Closed-form bounds for a 15-site piece of the square lattice in the Hubbard model

The sites, with one orbital each, lie on a square grid:

 1   2   3   4   5   6
 7   8   9      10  11
12  13  14  15

The 19 nearest-neighbour bonds are 1–2–3–4–5–6, 7–8–9, 10–11, 12–13–14–15, 1–7, 2–8, 3–9, 5–10, 6–11, 7–12, 8–13 and 9–14. The Hamiltonian is H = −t Σ hᵢⱼ + U Σ nᵢ↑nᵢ↓, where hᵢⱼ = Σσ (c†ᵢσ cⱼσ + h.c.) hops along a bond. Here t = 1 and U = 8, so energies are in units of t.

We bracket E₀, the lowest energy of this finite lattice model with 15 electrons, from the bond graph and its spectrum. Working figures are rounded, while bounds come from interval arithmetic.

Bounds are rounded outwards (lower ones down, upper ones up), and working figures to the nearest. Gaps and percentages come from the printed bounds.

The graph is bipartite, with the eight sites 2, 4, 6, 7, 9, 10, 13 and 15 on one sublattice and seven on the other, so by Lieb's theorem the ground state has spin 1/2. Its adjacency matrix A has three zero eigenvalues, and the others are ±x, where y = x² solves y⁶ − 19y⁵ + 128y⁴ − 384y³ + 517y² − 264y + 40 = 0. So x = 2.8836, 2.1794, 1.6086, 1.5761, 0.7756 and 0.5118. Dropping the repulsion gives E₀ ≥ −2Σx ≥ −19.071.

Langer and Mattis's bound splits H − 30 by spin, into two copies of Tσ + 2Σsᵢ(nᵢσ − ½), where Tσ is one spin's hopping and sᵢ = 2nᵢ,−σ − 1 = ±1 is conserved. With s the diagonal matrix of those signs, each is at least −½tr√(A² + 4 − 2(As + sA)). Changing sign on one sublattice reverses only the last term, so by concavity it can be dropped:
E₀ ≥ 30 − tr√(A² + 4) ≈ 30 − 2(3.5093 + 2.9580 + 2.5666 + 2.5464 + 2.1451 + 2.0644) − 3×2 = −7.5796, and the certified bound is E₀ ≥ −7.580.

Counting closed walks avoids the eigenvalues. From tr A² = 38, Jensen's inequality gives E₀ ≥ 30 − 15√(38/15 + 4) ≥ −8.341. The graph has 19 bonds, 33 two-bond paths, 58 three-bond paths, 11 three-armed stars, five 4-cycles, 19 tailed 4-cycles and four 6-cycles, so tr A⁴ = 2×19 + 4×33 + 8×5 = 210 and tr A⁶ = 2×19 + 12×33 + 6×58 + 12×11 + 48×5 + 12×19 + 12×4 = 1430. The Gauss rule with these moments of y = x² has nodes at the roots of 853y² − 6735y + 5120, 0.852 and 7.043, with weights 10.927 and 4.073. It can only overestimate √(y + 4), whose fourth derivative is negative, so E₀ ≥ −7.605, which recovers 97% of the 0.761 that Jensen lost.

For upper bounds, let the two spins fill the negative levels of −A with opposite staggered potentials ±Δ. At Δ = 3.7, with ω = √(x² + Δ²), each eigenvalue ±x contributes −x²/ω to the hopping energy and Δ/ω to the total staggered moment.

x | eigenvalues | ω | x²/ω | Δ/ω
2.8836 | 2 | 4.6910 | 1.7726 | 0.7887
2.1794 | 2 | 4.2942 | 1.1061 | 0.8616
1.6086 | 2 | 4.0346 | 0.6414 | 0.9171
1.5761 | 2 | 4.0217 | 0.6177 | 0.9200
0.7756 | 2 | 3.7804 | 0.1591 | 0.9787
0.5118 | 2 | 3.7352 | 0.0701 | 0.9906
0.0000 | 3 | 3.7000 | 0.0000 | 1.0000

The hopping energy is −8.7340, and the moment per site is m = 0.92756. Each site's double occupancy is (1 − mᵢ²)/4, and uneven moments only lower the total, so this spin-density wave's repulsion is at most 30(1 − m²) ≈ 4.1890, and E₀ ≤ −4.545. A self-consistent unrestricted determinant reaches −4.555, with |n↑ − n↓| = 0.97 (15), 0.94 (1, 4, 6, 10, 11, 12), 0.92 (2, 7, 9, 13), 0.91 (3, 5, 14) and 0.89 (8) on the sites in brackets.

A product of singlets puts the two-electron ground state on 1–7, 3–4, 5–10, 6–11, 8–9, 12–13 and 14–15 (4 − √20 = −0.4721 each), and leaves one electron on site 2. The other 12 bonds average to zero, so E₀ ≤ −3.304.

With the unrestricted determinant, −7.580 ≤ E₀ ≤ −4.555, a gap of 66% of that state's binding energy from separate sites. The ground state is also a trial state at any other U′, with energy E₀ + (U′ − 8)D, where D = Σ⟨nᵢ↑nᵢ↓⟩. Langer and Mattis's bound is −13.386 at U′ = 2.5 and −2.736 at U′ = 27, so (−2.736 + 4.555)/19 ≤ D ≤ (−4.555 + 13.386)/5.5. The mean double occupancy D/15 therefore lies between 0.006 and 0.108.